Adsorbed layer on the stuffed honeycomb lattice, with V₁, V₁′, V₂′, ε_A and ε_B

The infinite stuffed honeycomb lattice consists of the integer points (x, y), of type A where x − y is divisible by 3 and B elsewhere, with metric R² = x² + xy + y². Each site has an occupation n = 0 or 1, and H = Σ V nᵢnⱼ, counting each pair once, with couplings labelled by symmetry class. A particle also costs ε_A on type A and ε_B on type B. The particles model adatoms on the top (A) and hollow (B) sites of a close-packed layer, ignoring any lower symmetry of the substrate.

class | R² | example | pairs per site
1 | 1 | (0,0) to (1,0), A–B | 2
1′ | 1 | (1,0) to (0,1), B–B | 1
2′ | 3 | (0,0) to (1,1), A–A | 1

Bound the least energy per site E₀ at each coverage θ from 0 to 1, for (V₁, V₁′, V₂′, ε_A, ε_B) = (12, 9, 2, 7, 0), (12, −7, 7, 0, 1), (12, 7, 10, 0, 5), (4, 1, 1, 0, 4), (5, −2, −5, 0, 2) and (5, 5, 4, 0, 5).

With spatial averages θ = ⟨n⟩ and P = ⟨nᵢnⱼ⟩, the energy per site is E = 2V₁P₁ + V₁′P₁′ + V₂′P₂′ + (1/3)ε_A θ_A + (2/3)ε_B θ_B. An inequality that holds in every state of a small cluster can be averaged over all the cluster's symmetry images. That makes it a linear constraint on these moments in any configuration, periodic or not. Below, a, b, c, … are the values on a cluster's sites, in order, and brackets give the classes of their pairs. Coexisting domains of two structures attain the chord between their points (θ, E). Kanamori's method proves a chord to be E₀ by writing E minus the chord as a sum of nonnegative terms. Overall θ = (θ_A + 2θ_B)/3.

For (12, 9, 2, 7, 0), E = (7/3)θ_A + 24P₁ + 9P₁′ + 2P₂′. A search of periodic cells suggests these structures, with moments (θ_A, θ_B, P₁, P₁′, P₂′):
I: the empty lattice; (0, 0, 0, 0, 0); θ = 0, E = 0
II: particles only where x − y ≡ 1 mod 3 (3-site cell); (0, 1/2, 0, 0, 0); θ = 1/3, E = 0
III: vacancies on type A and particles on type B; (0, 1, 0, 1, 0); θ = 2/3, E = 9
IV: vacancies only at (0,0), (2,2), with periods (3,0), (0,3) (9-site √3×√3 cell); (1/3, 1, 1/3, 1, 0); θ = 7/9, E = 160/9
V: vacancies only at (0,0), with periods (3,0), (0,3) (9-site √3×√3 cell); (2/3, 1, 2/3, 1, 1/3); θ = 8/9, E = 245/9
VI: the full lattice; (1, 1, 1, 1, 1); θ = 1, E = 112/3

Chord I–II is exact, as E = (7/3)θ_A + 24P₁ + 9P₁′ + 2P₂′ ≥ 0.
On the equilateral triangle a (0,0), b (1,0), c (0,1) [types ABB; ab, ac in class 1; bc in 1′], the integer N = a+b+c has ⟨N⟩ = θ_A + 2θ_B and ⟨N²⟩ = θ_A + 2θ_B + 4P₁ + 2P₁′, so (N−1)(N−2) ≥ 0 gives L₁ = 1 − θ_A − 2θ_B + 2P₁ + P₁′ ≥ 0.
Chord II–III is exact, as E − (27θ − 9) = 9L₁ + (7/3)θ_A + 6P₁ + 2P₂′ ≥ 0.
On (0,0), (1,0) [types AB; in class 1], L₂ = ⟨(1−a)(1−b)⟩ = 1 − θ_A − θ_B + P₁ ≥ 0.
On (1,0), (0,1) [types BB; in class 1′], L₃ = ⟨(1−a)(1−b)⟩ = 1 − 2θ_B + P₁′ ≥ 0.
Chord III–IV is exact, as E − (79θ − 131/3) = 24L₂ + 9L₃ + (32/3)(1 − θ_B) + 2P₂′ ≥ 0.
On the equilateral triangle a (2,−1), b (0,0), c (1,1) [types AAA; all pairs in class 2′], (a+b+c−1)(a+b+c−2) ≥ 0 gives L₄ = 1 − 3θ_A + 3P₂′ ≥ 0.
Chord IV–V is exact, as E − (85θ − 145/3) = 24L₂ + 9L₃ + (2/3)L₄ + (44/3)(1 − θ_B) ≥ 0.
On (0,0), (1,1) [types AA; in class 2′], L₅ = ⟨(1−a)(1−b)⟩ = 1 − 2θ_A + P₂′ ≥ 0.
Chord V–VI is exact, as E − (91θ − 161/3) = 24L₂ + 9L₃ + 2L₅ + (56/3)(1 − θ_B) ≥ 0.

So at chemical potential μ the ground state has θ = 1/3 for 0 < μ < 27, θ = 2/3 for 27 < μ < 79, θ = 7/9 for 79 < μ < 85 and θ = 8/9 for 85 < μ < 91. A linear program at fixed θ also bounds E₀, starting from the range that the one-site moments leave each term alone (Fréchet's inequalities). At the θ of II, III, IV and V these already give E₀ ≥ 0, 9, 160/9 and 245/9, which they attain. The L add nothing there.

For (12, −7, 7, 0, 1), E = (2/3)θ_B + 24P₁ − 7P₁′ + 7P₂′. The candidates are:
I: θ = 0, E = 0
III: θ = 2/3, E = −19/3
IV: θ = 7/9, E = 5/3
V: θ = 8/9, E = 12
VI: θ = 1, E = 74/3

On the sites of L₃, L₆ = ⟨b(1−a)⟩ = θ_B − P₁′ ≥ 0.
Chord I–III is exact, as E + (19/2)θ = 7L₆ + (19/6)θ_A + 24P₁ + 7P₂′ ≥ 0.
Chord III–IV is exact, as E − (72θ − 163/3) = 24L₂ + (70/3)(1 − θ_B) + 7(1 − P₁′) + 7P₂′ ≥ 0.
Chord IV–V is exact, as E − (93θ − 212/3) = 24L₂ + (7/3)L₄ + (112/3)(1 − θ_B) + 7(1 − P₁′) ≥ 0.
Chord V–VI is exact, as E − (114θ − 268/3) = 24L₂ + 7L₅ + (154/3)(1 − θ_B) + 7(1 − P₁′) ≥ 0.
So θ = 2/3 for −19/2 < μ < 72, θ = 7/9 for 72 < μ < 93 and θ = 8/9 for 93 < μ < 114.

For (12, 7, 10, 0, 5), E = (10/3)θ_B + 24P₁ + 7P₁′ + 10P₂′. The candidates are:
I: θ = 0, E = 0
VII: particles only at (0,0), with periods (3,0), (0,3) (9-site √3×√3 cell); (1/3, 0, 0, 0, 0); θ = 1/9, E = 0
VIII: particles only at (0,0), (2,0), (0,2), with periods (2,2), (−2,4) (12-site 2×2 cell); (1/4, 1/4, 0, 0, 0); θ = 1/4, E = 5/6
II: θ = 1/3, E = 5/3
III: θ = 2/3, E = 31/3
IV: θ = 7/9, E = 55/3
V: θ = 8/9, E = 89/3
VI: θ = 1, E = 133/3

Chord I–VII is exact, as E = (10/3)θ_B + 24P₁ + 7P₁′ + 10P₂′ ≥ 0.
On the centred triangle a (2,−1), b (0,0), c (1,0), d (1,1) [types AABA; ac, bc, cd in 1; ab, ad, bd in 2′], N = a+b+c+d has ⟨N⟩ = 3θ_A + θ_B and ⟨N²⟩ = 3θ_A + θ_B + 6P₁ + 6P₂′, so (N−1)(N−2) ≥ 0 gives L₇ = 1 − 3θ_A − θ_B + 3P₁ + 3P₂′ ≥ 0.
Chord VII–VIII is exact, as E − (6θ − 2/3) = (2/3)L₇ + 22P₁ + 7P₁′ + 8P₂′ ≥ 0.
On the rhombus a (0,0), b (1,0), c (0,1), d (1,1) [types ABBA; ab, ac, bd, cd in 1; bc in 1′; ad in 2′], N = a+b+c+d has ⟨N⟩ = 2θ_A + 2θ_B and ⟨N²⟩ = 2θ_A + 2θ_B + 8P₁ + 2P₁′ + 2P₂′, so (N−1)(N−2) ≥ 0 gives L₈ = 1 − 2θ_A − 2θ_B + 4P₁ + P₁′ + P₂′ ≥ 0.
Chord VIII–II is exact, as E − (10θ − 5/3) = (5/3)L₈ + (52/3)P₁ + (16/3)P₁′ + (25/3)P₂′ ≥ 0.
Chord II–III is exact, as E − (26θ − 7) = (16/3)L₁ + (5/3)L₈ + (20/3)P₁ + (25/3)P₂′ ≥ 0.
Chord III–IV is exact, as E − (72θ − 113/3) = 24L₂ + 7L₃ + (20/3)(1 − θ_B) + 10P₂′ ≥ 0.
Chord IV–V is exact, as E − (102θ − 61) = 24L₂ + 7L₃ + (10/3)L₄ + (80/3)(1 − θ_B) ≥ 0.
Chord V–VI is exact, as E − (132θ − 263/3) = 24L₂ + 7L₃ + 10L₅ + (140/3)(1 − θ_B) ≥ 0.
So θ = 1/9 for 0 < μ < 6, θ = 1/4 for 6 < μ < 10, θ = 1/3 for 10 < μ < 26, θ = 2/3 for 26 < μ < 72, θ = 7/9 for 72 < μ < 102 and θ = 8/9 for 102 < μ < 132.

For (4, 1, 1, 0, 4), E = (8/3)θ_B + 8P₁ + P₁′ + P₂′. The candidates are:
I: θ = 0, E = 0
VII: θ = 1/9, E = 0
IX: particles only at (0,0), (2,2), with periods (3,0), (0,3) (9-site √3×√3 cell); (2/3, 0, 0, 0, 1/3); θ = 2/9, E = 1/3
X: particles on type A and vacancies on type B; (1, 0, 0, 0, 1); θ = 1/3, E = 1
III: θ = 2/3, E = 11/3
IV: θ = 7/9, E = 19/3
V: θ = 8/9, E = 28/3
VI: θ = 1, E = 38/3

Chord I–VII is exact, as E = (8/3)θ_B + 8P₁ + P₁′ + P₂′ ≥ 0.
Chord VII–IX is exact, as E − (3θ − 1/3) = (1/3)L₄ + (2/3)θ_B + 8P₁ + P₁′ ≥ 0.
Chord IX–X is exact, as E − (6θ − 1) = (1/3)L₅ + (2/3)L₈ + (16/3)P₁ + (1/3)P₁′ ≥ 0.
Chord X–III is exact, as E − (8θ − 5/3) = (2/3)L₁ + (2/3)L₆ + L₈ + (8/3)P₁ ≥ 0.
Chord III–IV is exact, as E − (24θ − 37/3) = 8L₂ + L₃ + (10/3)(1 − θ_B) + P₂′ ≥ 0.
Chord IV–V is exact, as E − (27θ − 44/3) = 8L₂ + L₃ + (1/3)L₄ + (16/3)(1 − θ_B) ≥ 0.
Chord V–VI is exact, as E − (30θ − 52/3) = 8L₂ + L₃ + L₅ + (22/3)(1 − θ_B) ≥ 0.
So θ = 1/9 for 0 < μ < 3, θ = 2/9 for 3 < μ < 6, θ = 1/3 for 6 < μ < 8, θ = 2/3 for 8 < μ < 24, θ = 7/9 for 24 < μ < 27 and θ = 8/9 for 27 < μ < 30.

For (5, −2, −5, 0, 2), E = (4/3)θ_B + 10P₁ − 2P₁′ − 5P₂′. The candidates are:
I: θ = 0, E = 0
X: θ = 1/3, E = −5
III: θ = 2/3, E = −2/3
VI: θ = 1, E = 13/3

On the sites of L₅, L₉ = ⟨b(1−a)⟩ = θ_A − P₂′ ≥ 0.
Chord I–X is exact, as E + 15θ = 2L₆ + 5L₉ + (28/3)θ_B + 10P₁ ≥ 0.
Chord X–III is exact, as E − (13θ − 28/3) = (28/3)L₂ + 2L₆ + 5L₉ + (2/3)P₁ ≥ 0.
Chord III–VI is exact, as E − (15θ − 32/3) = 10L₂ + (4/3)L₆ + 5L₉ + (2/3)(1 − P₁′) ≥ 0.
So θ = 1/3 for −15 < μ < 13 and θ = 2/3 for 13 < μ < 15.

For (5, 5, 4, 0, 5), E = (10/3)θ_B + 10P₁ + 5P₁′ + 4P₂′. The candidates are:
I: θ = 0, E = 0
VII: θ = 1/9, E = 0
VIII: θ = 1/4, E = 5/6
II: θ = 1/3, E = 5/3
XI: particles only at (0,0), (2,0), (0,1), (1,2), with periods (3,0), (0,3) (9-site √3×√3 cell); (1/3, 1/2, 1/6, 0, 0); θ = 4/9, E = 10/3
III: θ = 2/3, E = 25/3
IV: θ = 7/9, E = 35/3
V: θ = 8/9, E = 49/3
VI: θ = 1, E = 67/3

Chord I–VII is exact, as E = (10/3)θ_B + 10P₁ + 5P₁′ + 4P₂′ ≥ 0.
Chord VII–VIII is exact, as E − (6θ − 2/3) = (2/3)L₇ + 8P₁ + 5P₁′ + 2P₂′ ≥ 0.
Chord VIII–II is exact, as E − (10θ − 5/3) = (5/3)L₈ + (10/3)P₁ + (10/3)P₁′ + (7/3)P₂′ ≥ 0.
Chord II–XI is exact, as E − (15θ − 10/3) = (5/3)L₁ + (5/3)L₈ + (5/3)P₁′ + (7/3)P₂′ ≥ 0.
On a (2,−1), b (0,0), c (1,0), d (2,0), e (3,0), f (0,1), g (1,1), k (−1,2) [types AABBABAA], add these lines, whose means follow the arrows:
  −(e + k) − 2(a + b) − 3g → −9θ_A
  −2(d + f) − 3c → −7θ_B
  ac + ad + bc + bf + cg + de + dg + fg + fk → 9P₁
  cd + cf → 2P₁′
  ab + ae + ag + bg + bk + eg + gk → 7P₂′
Over 2⁸ states the least sum is −5, so L₁₀ = 5 − 9θ_A − 7θ_B + 9P₁ + 2P₁′ + 7P₂′ ≥ 0.
Chord XI–III is exact, as E − ((45/2)θ − 20/3) = (5/2)L₁ + (3/2)L₃ + (1/6)L₇ + (1/2)L₁₀ ≥ 0.
Chord III–IV is exact, as E − (30θ − 35/3) = 5L₂ + 4L₃ + (1/6)L₇ + (1/2)L₁₀ ≥ 0.
Chord IV–V is exact, as E − (42θ − 21) = 10L₂ + 5L₃ + (4/3)L₄ + (14/3)(1 − θ_B) ≥ 0.
Chord V–VI is exact, as E − (54θ − 95/3) = 10L₂ + 5L₃ + 4L₅ + (38/3)(1 − θ_B) ≥ 0.
So θ = 1/9 for 0 < μ < 6, θ = 1/4 for 6 < μ < 10, θ = 1/3 for 10 < μ < 15, θ = 4/9 for 15 < μ < 45/2, θ = 2/3 for 45/2 < μ < 30, θ = 7/9 for 30 < μ < 42 and θ = 8/9 for 42 < μ < 54.

The searches whose results were kept took 0.7 s.